Weighted clusters for the spin-1/2 ring-exchange model on the bilayer dice lattice, J = (0.5, 1, 1), K = −0.2

Spins 1/2 sit on the infinite bilayer dice lattice. Its 2D cell has six sites (A1, A2, B1 to B4), and B2(1,0) is B2 shifted by (1,0) cells. Each cell's 15 bonds form three symmetry classes:
class 1, J₁ = 0.5: A1–B2, A1–B2(1,0), A1–B2(0,1), A1–B3, A1–B3(−1,0), A1–B3(0,−1), A2–B1, A2–B1(1,0), A2–B1(0,1), A2–B4, A2–B4(−1,0), A2–B4(0,−1) (in a layer, making separate nets)
class 2, J₂ = 1: B1–B2, B3–B4 (rungs, making dimers)
class 3, J₃ = 1: A1–A2 (rungs, making dimers)
H = Σ J Sᵢ·Sⱼ + K Σ R counts each bond once, with K = −0.2 and ħ = 1. Each cell has a term R on the rings A1–A2–B1–B2, A1–A2–B1(0,1)–B2(0,1), A1–A2–B1(1,0)–B2(1,0), A1–A2–B4(−1,0)–B3(−1,0), A1–A2–B4(0,−1)–B3(0,−1) and A1–A2–B4–B3. It is the cyclic permutation of the four spins plus its inverse. Bound the ground-state energy per site, e.

Bounds are rounded outwards (lower ones down, upper ones up). Unless stated otherwise, gaps and percentages come from the printed numbers.

Let c₁, c₂, c₃ be the means of ⟨S·S⟩ over each class and r that of ⟨R⟩ over the rings. Then e = c₁ + (1/3)c₂ + (1/6)c₃ − 0.2 r. One bond has S·S = −3/4, 1/4 at total spin 0, 1, with levels −0.375, 0.125 in class 1; −0.75, 0.25 in classes 2 and 3. R lies between −2 and 2. Term by term, e ≥ −2 × 0.375 − (1/2) × 0.75 − 0.4 = −1.5250.

Any state bounds e from above. These repeat a unit along the given cell vectors, perhaps with commuting or disjoint gates on top, so that interval arithmetic can evaluate them on the infinite lattice.
optimized unit | repeated by | e ≤
six unentangled spins | (1,0) (0,1) | −0.375 + 10⁻⁶
one 16-site and one 2-site cluster | (1,1) (1,−2) | −0.6414
one 14-site and one 10-site cluster joined by four 4-site and two 3-site gates | (2,−2) (1,1) | −0.6481

For Anderson's cluster bound, spread one cell's total couplings, 6 for c₁, 2 for c₂, 1 for c₃ and −1.2 for r, over the matching terms in a cluster, to make an operator W. Averaged over its symmetry copies, ⟨W⟩ = 6e in the ground state, so e ≥ λ/6 for its lowest eigenvalue λ. The weights can be tuned, and other terms added with weights that cancel over equivalent places, since neither changes that average. These are six of 46 clusters tried with tuned weights, each the best trade-off of bound and simplicity in its size range, except IV, picked as a weaker contrast:
I, B1 with its four neighbours and one further site: B1, A2, B2, A2(−1,0), A2(0,−1), A1
II, B1 with its four neighbours and three further sites: B1, A2, B2, A2(−1,0), A2(0,−1), A1, B4(−1,0), B4(0,−1)
III, a square with seven of its 14 neighbours: A1, A2, B1, B2, B3, B3(−1,0), B3(0,−1), B4(−1,0), B4(0,−1), A1(−1,0), A1(0,−1)
IV, a class-1 hexagon with six of its 19 neighbours: A1, B2, A1(−1,0), B2(−1,1), A1(−1,1), B2(0,1), A2, A2(−1,0), A2(−1,1), B1, B1(0,1), B1(−1,1)
V, a class-1 bond with its nine neighbours and two further sites: A1, B2, A2, B1, B3, B3(−1,0), B3(0,−1), A1(−1,0), A1(0,−1), B2(1,0), B2(0,1), B4(−1,0), B4(0,−1)
VI, a square with ten of its 14 neighbours and two further sites: A1, A2, B1, B2, B3, B4, A1(−1,0), A1(0,−1), A2(−1,0), A2(0,−1), B3(−1,−1), B4(−1,−1), B3(−1,0), B3(0,−1), B4(−1,0), B4(0,−1)

The table has certified lower bounds on e, with the number of free weights in brackets. The gap is from a row's best bound to the best trial state's energy, relative to 0.5981, that state's depth below the infinite-temperature energy −0.05.
cluster | sites | bonds by class | equal weights | tuned weights | added pair terms | added four-site terms | gap | seconds
I | 6 | 4+1+1 | −0.9327 | −0.8416 (2) | −0.8125 (5) | −0.8115 (10) | 27% | 0.1
II | 8 | 8+1+1 | −0.9913 | −0.7965 (4) | −0.7747 (8) | −0.7640 (30) | 19% | 0.3
III | 11 | 11+3+1 | −0.7725 | −0.7492 (8) | −0.7368 (20) | −0.7319 (159) | 14% | 41
IV | 12 | 12+3+3 | −0.8348 | none free | none free | none free | 31% | 0.1
V | 13 | 13+3+1 | −0.7539 | −0.7257 (9) | −0.7009 (32) | not run | 8.8% | 3
VI | 16 | 20+5+3 | −0.7688 | −0.7287 (14) | −0.7269 (29) | not run | 13% | 35
On V, tuned weights close 27% of the gap from −0.7539 and added pair terms 23%. The 11 sites of III beat the 12 of IV by 0.1029.

Number the sites of V from 1 to 13. Each row's terms share its weight evenly.
for | terms | equal weight | mean in a ground state of that W | tuned weight
c₁ | 1–2 | 6/13 | −0.215 | 0.93
c₁ | 1–5 | 6/13 | −0.118 | 1.01
c₁ | 1–6, 1–7 | 12/13 | −0.215 | 1.7
c₁ | 1–10, 1–11 | 12/13 | −0.118 | 2.02
c₁ | 2–8, 2–9 | 12/13 | −0.206 | 1.99
c₁ | 3–4 | 6/13 | −0.231 | −0.84
c₁ | 3–12, 3–13 | 12/13 | −0.228 | −1.06
c₁ | 6–8, 7–9 | 12/13 | −0.184 | 0.25
c₂ | 2–4 | 2/3 | −0.619 | 2.16
c₂ | 6–12, 7–13 | 4/3 | −0.655 | −0.16
c₃ | 1–3 | 1 | −0.561 | 1
r | 1–3–4–2 | −0.4 | 1.234 | −0.63
r | 1–3–12–6, 1–3–13–7 | −0.8 | 1.307 | −0.57
Equal weights let c₁ be −0.231 on 3–4 but −0.118 on the equivalent 1–5. Tuning gives these two terms the weights −0.84 and 1.0, and both means become −0.179 in a mixture of the tuned W's lowest states. For total Sᶻ = 1/2, 3/2, 5/2, 7/2, 9/2, W's lowest levels are −4.3542, −4.3534, −4.3534, −4.3020, −4.2276, and no other sector goes below the least of them. With these rounded weights, interval Cholesky factorization proves W ≥ −4.3543, so e ≥ −0.7258. The table's −0.7257 comes from a separate certificate, with the weights tuned to seven decimals.

That optimum still tells apart operators that the lattice makes equivalent. Added terms equalize the sets (a), (b) and (c) in turn, each the best of up to four tried, using eight of the 23 further free weights.
set | added terms | mean just before its turn | weight
(a) | S·S on 2–6, 2–7 | 0.040 | −0.34
(a) | S·S on 4–12, 4–13 | 0.038 | −0.2
(a) | S·S on 5–10, 5–11 | 0.250 | 0.45
(a) | S·S on 6–11, 7–10 | 0.117 | 0.09
(b) | S·S on 2–10, 2–11 | 0.046 | 0.02
(b) | S·S on 5–6, 5–7 | 0.106 | 0.05
(b) | S·S on 6–7 | 0.000 | −0.2
(b) | S·S on 10–11 | 0.249 | 0.21
(b) | S·S on 12–13 | 0.001 | −0.08
(c) | S·S on 1–8, 1–9 | 0.110 | −0.17
(c) | S·S on 8–9 | 0.248 | 0.17
The 13 earlier weights are now 0.69, 1.28, 1.24, 2.46, 1.8, −0.72, −0.92, 0.17, 2.07, −0.07, 1, −0.57, −0.63. With this rounding, W ≥ −4.2178, so e ≥ −0.7030, a gain of 0.0228. With unrounded weights, the three steps bring 56%, 31% and 13% of the gain. The table's −0.7009 comes from a separate certificate, with all 32 free weights tuned to seven decimals.

The best lower bound is the table's entry for V with added pair terms, whose certificate isn't printed. So −0.7009 ≤ e ≤ −0.6481, which is 0.2731 to 0.3259 below the unentangled state's −0.375. Diagonalizing 18 sites with periods (1,1) (1,−2) gives an uncertified −0.6961.
uncertified mean | optimum of cluster V | best trial state | difference × coefficient in e
c₁ | −0.1561 | −0.0969 | 0.0592
c₂ | −0.6723 | −0.6958 | −0.0078
c₃ | −0.5922 | −0.6586 | −0.0111
r | 1.1095 | 1.0480 | 0.0123
The last column adds up to 0.0526, which differs from cluster V's gap of 0.0528 owing to rounding.

Retuning cluster V, without added terms, at other values of K gives these bounds, beside its uncertified means:
K | e ≥ | c₁ | c₂ | c₃ | r
−0.8 | −1.5814 | −0.10 | −0.49 | −0.41 | 1.56
−0.6 | −1.2741 | −0.12 | −0.53 | −0.45 | 1.51
−0.4 | −0.9808 | −0.14 | −0.59 | −0.51 | 1.40
0 | −0.5355 | −0.28 | −0.55 | −0.40 | 0.53
0.2 | −0.6178 | −0.22 | −0.47 | −0.05 | −1.19
0.6 | −1.2436 | −0.10 | −0.35 | −0.06 | −1.68
Used as a trial state at another K, the original ground state has energy e + (r)(K + 0.2), which can't be below that row's bound. Since e ≤ −0.6481, K = 0 gives r ≥ (−0.5355 + 0.6481)/0.2 ≥ 0.563 and K = −0.8 gives r ≤ (−1.5814 + 0.6481)/(−0.6) ≤ 1.556.